Barta's bound for the XY model on a 10-site fragment of the honeycomb lattice

For 10 spins 1/2, H = Σ (SᵢˣSⱼˣ + SᵢʸSⱼʸ) over 10 bonds: 1–4, 2–3, 2–5, 3–6, 4–5, 4–7, 5–8, 6–9, 8–9, 8–10. Bound the lowest energy E with total Sᶻ = 0, and the step from E to the lowest energy with Sᶻ = 1.

Bounds are rounded outwards (lower ones down, upper ones up) unless marked “about”, and the stars' minima are rounded down. Errors and the step's range come from the printed bounds.

Rotating the sublattice {2,4,6,8} by π about z (Marshall) makes every exchange element −1/2, so E ≥ min Hψ/ψ for any ψ > 0 on the 252 configurations with 5 spins down. If a counts antiparallel bonds, ψ = 1 has Hψ/ψ = −0.5a. As a is at most 9 and averages 10×2×5×5/(10×9) = 50/9, −4.5 ≤ E ≤ −2.777.

Take ψ = tᵃ with t = 1.16. Exchanging an antiparallel bond's spins adds −½t^(the change in a) to the diagonal energy. The worst configuration at each a:
a | configurations | down spins of the worst | Hψ/ψ
9 | 8 | {1,2,6,7,8} | −½(2 + t⁻¹ + 5t⁻² + t⁻³) ≥ −3.610
8 | 10 | {1,3,5,7,8} | −½(t + 2 + t⁻¹ + 4t⁻²) ≥ −3.498
7 | 54 | {1,2,7,8,9} | −½(t² + 5 + t⁻¹) ≥ −3.604
6 | 62 | {1,4,5,6,8} | −½(t³ + t² + 2 + t⁻¹ + t⁻²) ≥ −3.256
5 | 50 | {1,2,5,8,9} | −½(4t² + 1) ≥ −3.192
4 | 46 | {1,4,5,8,9} | −½(t³ + 3t²) ≥ −2.799
3 | 20 | {1,4,6,7,9} | −½(t⁴ + t³ + t²) ≥ −2.359
2 | 2 | {1,2,4,5,7} | −½(t⁴ + t²) ≥ −1.579
So E ≥ −3.610. Raising t worsens the row a = 7, and lowering it a = 9. Numerically, those values of a hold 43% and 12% of the true state's weight.

For comparison, a star of d bonds with Sᶻ = m has its lowest level at −Δ/4 − ½√((d+1)²/4 + (Δ² − 1)m²) if |m| ≤ (d − 1)/2, where Δ = 0 is the zz coupling. Its polarized states, at Δd/4, lie higher. H is the sum of the stars of 2 and 3 bonds around {2,4,6,8}, with the minima −½√(1.5² − 1×0.5²) and −4/4, so E ≥ −2×0.708 − 2×1 = −3.416.

The eigenvector certifies −3.12614 ≤ E ≤ −3.12613. Barta's and Rayleigh's bounds, each optimized, with parameters counted after symmetry and errors relative to that upper end:
  tᵃ (1 parameter): −3.605 (15%) and −3.057 (2.2%)
  a factor per bond (9 parameters): −3.347 (7.1%) and −3.084 (1.3%)
  + pairs at distance 2 (21 parameters): −3.203 (2.5%) and −3.1212 (0.16%)
  + all pairs (28 parameters): −3.171 (1.4%) and −3.1240 (0.068%)
Rayleigh's best t is about 1.271, and at its unrounded value Barta's bound is about −3.7.

With 4 spins down, such functions give [−3.103, −3.0455]. So by them alone the step lies between −3.103 + 3.124 = 0.021 and −3.0455 + 3.171 = 0.1255. That sector's eigenvector certifies [−3.04783, −3.04782], and the two eigenvectors narrow the difference to [0.0783, 0.07832].